Which solvable potential comes closest to a potential that changes its power?

In the continuum in three dimensions, H = −∇² + V(r) (ħ = 1, mass ½), with V(r) = 4r²/√(1 + r²). With n radial nodes, bound the levels (n = 0, ℓ = 0), (n = 0, ℓ = 1), (n = 1, ℓ = 1) and (n = 2, ℓ = 0) by pointwise comparison with solvable potentials. Errors, in brackets, are relative to the kinetic energy.

Bounds are rounded outwards (lower ones down, upper ones up). Errors and the gap come from the printed numbers.

Let U be V plus the centrifugal term. If U − W ≥ c everywhere, min–max puts each level above c plus W's level, and U − W ≤ c puts it below. Each c is proved in interval arithmetic, for rounded parameters. Only some of the forms tried are listed. On each side the last is the best, leaving aside any that barely improves on a simpler one. Errors are measured from the middle of the node count's interval.

For n = 0, ℓ = 0, U = 4r²/√(1 + r²), and a validated node count gives 4.7988 < E < 4.7989, with a kinetic energy near 2.00.
- The Coulomb form, W = s(s − 1)/r² − b/r, has the level −b²/(2n + 2s)². With s = 1 and b = 2.54: W = −2.54/r and U − W ≥ 5.173, tightest at r ≈ 0.80. Adding −(2.54/2)² ≈ −1.613 gives E ≥ 3.56 (62%).
- The Pöschl–Teller form, W = α²s(s − 1)/sinh²(αr) − α²b(b + 1) sech²(αr), has the level −α²(b − s − 2n)² if b > s + 2n. With α = 0.57, s = 0.99 and b = 5.08: W = −0.00321651/sinh²(0.57r) − 10.03499136 sech²(0.57r) and U − W ≥ 10.1817, tightest at r ≈ 0.39 and 1.3. Adding −(0.57·4.09)² ≈ −5.4350 gives E ≥ 4.746 (2.6%).
- From below, the search found no gain from moving s away from 1 in the Coulomb form.
- The oscillator form, W = s(s − 1)/r² + b²r², has the level b(4n + 2s + 1). With s = 1 and b = 1.44: W = 2.0736r² and U − W ≤ 0.757, tightest at r ≈ 1.0. Adding 1.44·3 ≈ 4.320 gives E ≤ 5.08 (14%).
- From above, the search found no gain from moving s away from 1 in the oscillator form.
The gap is 17%. This is how far the two best curves lie from U:
r | 0.25 | 0.53 | 0.93 | 1.4 | 2
probability inside r | 2% | 15% | 50% | 84% | 98%
Pöschl–Teller, below | 0.052 | 0.017 | 0.032 | 0.004 | 0.354
oscillator, above | 0.644 | 0.347 | 0.017 | 0.264 | 1.896

For n = 0, ℓ = 1, U = 4r²/√(1 + r²) + 2/r², and a validated node count gives 7.4388 < E < 7.4389, with a kinetic energy near 2.95.
- Coulomb, with s = 2 and b = 6.56: W = 2/r² − 6.56/r and U − W ≥ 9.15, tightest at r ≈ 1.2. Adding −(6.56/4)² ≈ −2.690 gives E ≥ 6.46 (33%).
- Pöschl–Teller, with α = 0.42, s = 1.93 and b = 8.2: W = 0.31662036/sinh²(0.42r) − 13.307616 sech²(0.42r) and U − W ≥ 14.3302, tightest at r ≈ 0.82 and 1.8. Adding −(0.42·6.27)² ≈ −6.9348 gives E ≥ 7.395 (1.5%).
- Oscillator, with s = 2 and b = 1.24: W = 2/r² + 1.5376r² and U − W ≤ 1.544, tightest at r ≈ 1.4. Adding 1.24·5 ≈ 6.200 gives E ≤ 7.75 (11%).
- The trigonometric Rosen–Morse form, W = s(s − 1)α²/sin²(αr) − bα cot(αr), has the level −b²/(2n + 2s)² + α²(n + s)² inside a wall at π/α. With α = 0.76, s = 2.66 and b = 7.42: W = 2.55045056/sin²(0.76r) − 5.6392 cot(0.76r) and U − W ≤ 5.413, tightest at r ≈ 0.83 and 1.8. Adding 2.0216² − (7.42/5.32)² ≈ 2.142 gives E ≤ 7.56 (4.1%).

For n = 1, ℓ = 1, U = 4r²/√(1 + r²) + 2/r², and a validated node count gives 11.459 < E < 11.460, with a kinetic energy near 4.24.
- Coulomb, with s = 2 and b = 11.2: W = 2/r² − 11.2/r and U − W ≥ 12.427, tightest at r ≈ 1.6. Adding −(11.2/6)² ≈ −3.484 gives E ≥ 8.94 (59%).
- Pöschl–Teller, with α = 0.34, s = 1.92 and b = 11.7: W = 0.20419584/sinh²(0.34r) − 17.177004 sech²(0.34r) and U − W ≥ 18.354, tightest at r ≈ 2.5. Adding −(0.34·7.78)² ≈ −6.997 gives E ≥ 11.35 (2.6%).
- Oscillator, with s = 2 and b = 1: W = 2/r² + r² and U − W ≤ 3.176, tightest at r ≈ 2.1. Adding 1·9 ≈ 9.000 gives E ≤ 12.18 (17%).
- Trigonometric Rosen–Morse, with α = 0.62, s = 2.86 and b = 10.1: W = 2.04485424/sin²(0.62r) − 6.262 cot(0.62r) and U − W ≤ 7.697, tightest at r ≈ 0.77 and 2.6. Adding 2.3932² − (10.1/7.72)² ≈ 4.016 gives E ≤ 11.72 (6.1%).

For n = 2, ℓ = 0, U = 4r²/√(1 + r²), and a validated node count gives 13.148 < E < 13.149, with a kinetic energy near 4.77.
- Pöschl–Teller, with α = 0.33, s = 0.96 and b = 12.7: W = −0.00418176/sinh²(0.33r) − 18.947511 sech²(0.33r) and U − W ≥ 19.453, tightest at r ≈ 0.40 and 2.9. Adding −(0.33·7.74)² ≈ −6.524 gives E ≥ 12.92 (4.8%).
- Oscillator, with s = 1 and b = 0.936: W = 0.876096r² and U − W ≤ 3.816, tightest at r ≈ 2.4. Adding 0.936·11 ≈ 10.296 gives E ≤ 14.12 (20%).
- Trigonometric Rosen–Morse, with α = 0.64, s = 1.96 and b = 8.04: W = 0.77070336/sin²(0.64r) − 5.1456 cot(0.64r) and U − W ≤ 8.638, tightest at r ≈ 0.50 and 3.0. Adding 2.5344² − (8.04/7.92)² ≈ 5.393 gives E ≤ 14.04 (19%).

By these comparisons, the step from (n = 1, ℓ = 1) up to (n = 2, ℓ = 0) is between 1.2 and 2.7, which proves their order.